Bounds on the pair-binding energy of an open chain of 5 sites in the attractive Hubbard model

The five sites have one orbital each, and the four bonds are 1–2–3–4–5. The Hamiltonian is H = −t Σ hᵢⱼ + U Σ nᵢ↑nᵢ↓, where hᵢⱼ = Σσ (c†ᵢσ cⱼσ + h.c.) hops along a bond. Here t = 1 and U = −4, so energies are in units of t.

E(N) is the lowest energy of this finite lattice model with N electrons and any spin. We bound Δ = E(6) + E(4) − 2E(5).

Bounds are rounded outwards (lower ones down, upper ones up). Differences and percentages come from the printed numbers.

The one-electron levels are ±1.732, ±1 and 0, so five free electrons leave an open shell, with one in the orbital at 0. Site by site, the frontier orbital is (0.58, 0, −0.58, 0, 0.58) at 0. The graph is bipartite, so particle–hole symmetry gives E(6) = E(4) − 4.

energy | N = 4 | N = 5 | N = 6 | second difference
free electrons | −5.464 | −5.464 | −5.464 | 0.000
least interaction energy | −8 | −8 | −12 | −4
best determinant found (upper bounds) | −9.903 | −10.697 | −13.903 | −2.412
numerical eigenvector (upper bounds) | −10.417 | −11.423 | −14.417 | −1.988

The numerical eigenvectors have spins 0, 1/2 and 0. To prove Δ < 0, a lower bound on E(5) must exceed the mean of its neighbours' upper bounds, −12.417. For each N we minimize ⟨H⟩ over moments for which ⟨A†B⟩ is a positive semidefinite matrix and ⟨A†(Σnᵢ − N)⟩ = 0, averaging over the symmetry (1↔5, 2↔4), and verify the dual solution in interval arithmetic. For N = 5 every multiplet has a member with total Sᶻ = ½, so that is fixed too. Rung 0 draws A and B from 1, cᵢσ, nᵢ, nᵢ↑nᵢ↓, cᵢ↑cᵢ↓ and the spins Sᵢ, and each later rung adds a family, all together with adjoints, spin-rotated images and i ↔ j.

rung | added | most moments | seconds | E(4) ≥ | E(5) ≥ | E(6) ≥ | Δ ≥ | Δ ≤
0 | – | 52 | 0.07 | −13.465 | −13.465 | −17.465 | −8.084 | 2.096
1 | nᵢ↓cᵢ↑ on the 5 sites | 68 | 0.08 | −10.663 | −11.871 | −14.663 | −2.480 | −1.092
2 | c†ⱼ↓cᵢ↑cᵢ↓ on the 4 bonds | 104 | 0.1 | −10.587 | −11.629 | −14.587 | −2.328 | −1.576
3 | nᵢcⱼ↑ on the 4 bonds | 152 | 0.1 | −10.459 | −11.535 | −14.459 | −2.072 | −1.764
4 | c†c and cc on all 10 pairs (the D, Q and G conditions) | 235 | 0.3 | −10.446 | −11.493 | −14.446 | −2.046 | −1.848
5 | c†ₖ↓cᵢ↑cᵢ↓ on the 3 pairs i, k two bonds apart | 263 | 0.4 | −10.437 | −11.483 | −14.437 | −2.028 | −1.868
6 | nᵢcₖ↑ on the 3 pairs i, k two bonds apart | 295 | 0.4 | −10.434 | −11.471 | −14.434 | −2.022 | −1.892
7 | Sᶻᵢcⱼ↑ + S⁻ᵢcⱼ↓ on the 4 bonds | 360 | 0.7 | −10.424 | −11.447 | −14.424 | −2.002 | −1.940
8 | the spin-½ parts of c†cc, one factor per site, on the 3 connected triples | 487 | 1.3 | −10.419 | −11.429 | −14.419 | −1.992 | −1.976

Rung 1 is the first to prove Δ < 0, so no chemical potential makes N = 5 the ground state. Moving one electron between two separate copies that hold 5 each lowers their total energy by 1.976 to 1.992. Rung 2 shows that the determinants' −2.412 is too low. The last brackets on the three energies are 0.002, 0.006 and 0.002 wide, which makes that on Δ 0.016 wide, or 0.80% of the trial states' |Δ|.

Rung 8 gives these bounds when it is told less about the sector. With only the mean number fixed, it admits an equal mixture of 4 and 6 electrons, so no list of operators could prove Δ < 0.

rung 8 with | E(4) ≥ | E(5) ≥ | E(6) ≥ | Δ ≥ | Δ ≤
no condition on Sᶻ | −10.419 | −12.312 | −14.419 | −1.992 | −0.210
only ⟨Σnᵢ⟩ = N | −10.419 | −12.433 | −14.419 | −1.992 | 0.032

These are some of the last rung's uncertified moments, with the symmetry-averaged trial states' in brackets.

moment | N = 4 | N = 5 | N = 6
⟨n₁⟩ | 0.530 (0.530) | 1.000 (1.000) | 1.470 (1.470)
⟨n₂⟩ | 1.215 (1.216) | 1.000 (1.000) | 0.785 (0.784)
⟨n₃⟩ | 0.509 (0.507) | 1.000 (1.000) | 1.491 (1.493)
Σ⟨nᵢ↑nᵢ↓⟩ | 1.580 (1.580) | 1.727 (1.723) | 2.580 (2.580)

Around other electron numbers, rung 8 gives:

N | E(N) ≥ | E(N) ≤ | Δ ≥ | trial Δ | Δ ≤
2 | −5.501 | −5.500 | – | – | –
3 | −6.972 | −6.971 | −1.978 | −1.975 | −1.973
4 | −10.419 | −10.417 | 2.433 | 2.440 | 2.444
5 | −11.429 | −11.423 | −1.992 | −1.988 | −1.976
6 | −14.419 | −14.417 | 2.433 | 2.440 | 2.444
7 | −14.972 | −14.971 | −1.978 | −1.975 | −1.973
8 | −17.501 | −17.500 | – | – | –